Quantum Max Cut on a graph with 8 vertices and 14 edges, with weights

On 8 qubits, hᵢⱼ = (1 − SWAPᵢⱼ)/2 projects on a singlet. Bound the top eigenvalue λ of Σ w hᵢⱼ over the 14 edges:
w = 3 on 4–8, 5–6, 6–7
w = 2 on 1–2, 1–5, 2–3, 2–6, 3–5, 5–8, 6–8
w = 1 on 1–7, 3–4, 4–5, 7–8

Bounds are rounded outwards (lower ones down, upper ones up). Percentages come from the printed bounds, and the share of λ that the matching achieves is rounded down.

Any state's score bounds λ from below. A maximum cut, {1,3,6,8} | {2,4,5,7}, misses 4–5, 6–8, and scores 24/2 as a product state. Singlets on the matching 1–2, 3–5, 4–8, 6–7 leave 1/4 on the other edges, and score 10 + 17/4 = 14.25.

From above, a star of d edges has Σh ≤ (d+1)/2, so the positive parts of 2⟨h⟩ − 1 form a fractional matching. Its dual, yᵢ + yⱼ ≥ w with y = 2 on {2,4,5,7} and 1 on {6,8} (0 elsewhere), gives λ ≤ (27 + 10)/2 = 18.5.

Squares of Hermitian operators are nonnegative, and expand by h² = h and {hᵢⱼ, hᵢₖ} = (hᵢⱼ + hᵢₖ − hⱼₖ)/2.
  (9 − 5(h₁₂ + h₁₅) − 4h₁₇)² = 81 − 42.5(h₁₂ + h₁₅) − 36h₁₇ − 12.5h₂₅ − 10(h₂₇ + h₅₇), weight 23
  (7 − 4(h₁₂ + h₂₃) − 3h₂₆)² = 49 − 26(h₁₂ + h₂₃) − 21h₂₆ − 8h₁₃ − 6(h₁₆ + h₃₆), weight 26
  (8 − 5(h₂₃ + h₃₅) − 2h₃₄)² = 64 − 37.5(h₂₃ + h₃₅) − 18h₃₄ − 5(h₂₄ + h₄₅) − 12.5h₂₅, weight 26
  (6 − 2h₃₄ − 5h₄₈)² = 36 − 15h₃₄ − 30h₄₈ − 5h₃₈, weight 24
  (6 − 3(h₁₅ + h₃₅) − 2h₅₆ − h₅₈)² = 36 − 18(h₁₅ + h₃₅) − 13h₅₆ − 7h₅₈ − 4.5h₁₃ − 3(h₁₆ + h₃₆) − 1.5(h₁₈ + h₃₈) − h₆₈, weight 37
  (8 − 2(h₂₆ + h₆₈) − 4h₅₆ − 5h₆₇)² = 64 − 17(h₂₆ + h₆₈) − 30h₅₆ − 35h₆₇ − 4(h₂₅ + h₅₈) − 5(h₂₇ + h₇₈) − 2h₂₈ − 10h₅₇, weight 65
  (6 − 5h₄₈ − 2h₅₈ − (h₆₈ + h₇₈))² = 36 − 25h₄₈ − 13h₅₈ − 7(h₆₈ + h₇₈) − 5h₄₅ − 2.5(h₄₆ + h₄₇) − (h₅₆ + h₅₇) − 0.5h₆₇, weight 47
  (3 − 2(h₄₅ + h₄₈ + h₅₈))² = 9 − 6(h₄₅ + h₄₈ + h₅₈), weight 87
  (3 − 2(h₆₇ + h₆₈ + h₇₈))² = 9 − 6(h₆₇ + h₆₈ + h₇₈), weight 30
The weighted sum is ≥ 0, with constant 23×81 + 26×49 + 26×64 + 24×36 + 37×36 + 65×64 + 47×36 + 87×9 + 30×9 = 13902. Dropping non-edges, each coefficient of −h should reach 826w:
  1–2: 23×42.5 + 26×26 = 1653.5
  1–5: 23×42.5 + 37×18 = 1643.5, short by 8.5
  1–7: 23×36 = 828
  2–3: 26×26 + 26×37.5 = 1651, short by 1
  2–6: 26×21 + 65×17 = 1651, short by 1
  3–4: 26×18 + 24×15 = 828
  3–5: 26×37.5 + 37×18 = 1641, short by 11
  4–5: 26×5 + 47×5 + 87×6 = 887
  4–8: 24×30 + 47×25 + 87×6 = 2417, short by 61
  5–6: 37×13 + 65×30 + 47×1 = 2478
  5–8: 37×7 + 65×4 + 47×13 + 87×6 = 1652
  6–7: 65×35 + 47×0.5 + 30×6 = 2478.5
  6–8: 37×1 + 65×17 + 47×7 + 30×6 = 1651, short by 1
  7–8: 65×5 + 47×7 + 30×6 = 834
Since h ≤ 1, λ ≤ (13902 + 83.5)/826 < 16.9316.

Diagonalization certifies 16.42379 ≤ λ ≤ 16.42380. Measured from the lower end, the stars are 13% off and these squares 3.1%. At level k of a hierarchy, a semidefinite program finds the best sum of squares of degree-k polynomials in Paulis or swaps:
  Pauli level 1 (28 moments): λ ≤ 22.5001, 37% off
  swap level 1 (238 moments): λ ≤ 16.4366, 0.078% off
  Pauli level 2 (238 moments): λ ≤ 16.4256, 0.011% off
  swap level 1 plus products of two edges (658 moments, 0.7 s): λ ≤ 16.42380, <0.001% off

Uncertified ⟨h⟩ at swap level 1 (in brackets, the top eigenstate): 0.71 (0.70) on 1–2, 0.65 (0.66) on 1–5, 0.61 (0.61) on 1–7, 0.72 (0.72) on 2–3, 0.53 (0.54) on 2–6, 0.39 (0.38) on 3–4, 0.69 (0.69) on 3–5, 0.16 (0.17) on 4–5, 0.97 (0.97) on 4–8, 0.60 (0.60) on 5–6, 0.36 (0.36) on 5–8, 0.81 (0.81) on 6–7, 0.25 (0.24) on 6–8, 0.30 (0.30) on 7–8.

Total spin 4 scores 0. For each lower total spin S, the top eigenvalue, and its bound from swap level 1 with ⟨hS²⟩ = S(S+1)⟨h⟩ imposed:
  S = 3, irrep [7,1], dimension 8 − 1 = 7: 7.275; bound 7.275
  S = 2, irrep [6,2], dimension 28 − 8 = 20: 11.463; bound 11.799
  S = 1, irrep [5,3], dimension 56 − 28 = 28: 14.825; bound 15.037
  S = 0, irrep [4,4], dimension 70 − 56 = 14: 16.424; bound 16.432
Only S = 0 has a bound reaching λ.

By the printed squares alone, the matching achieves 14.25/16.9316 ≥ 84.1% of λ.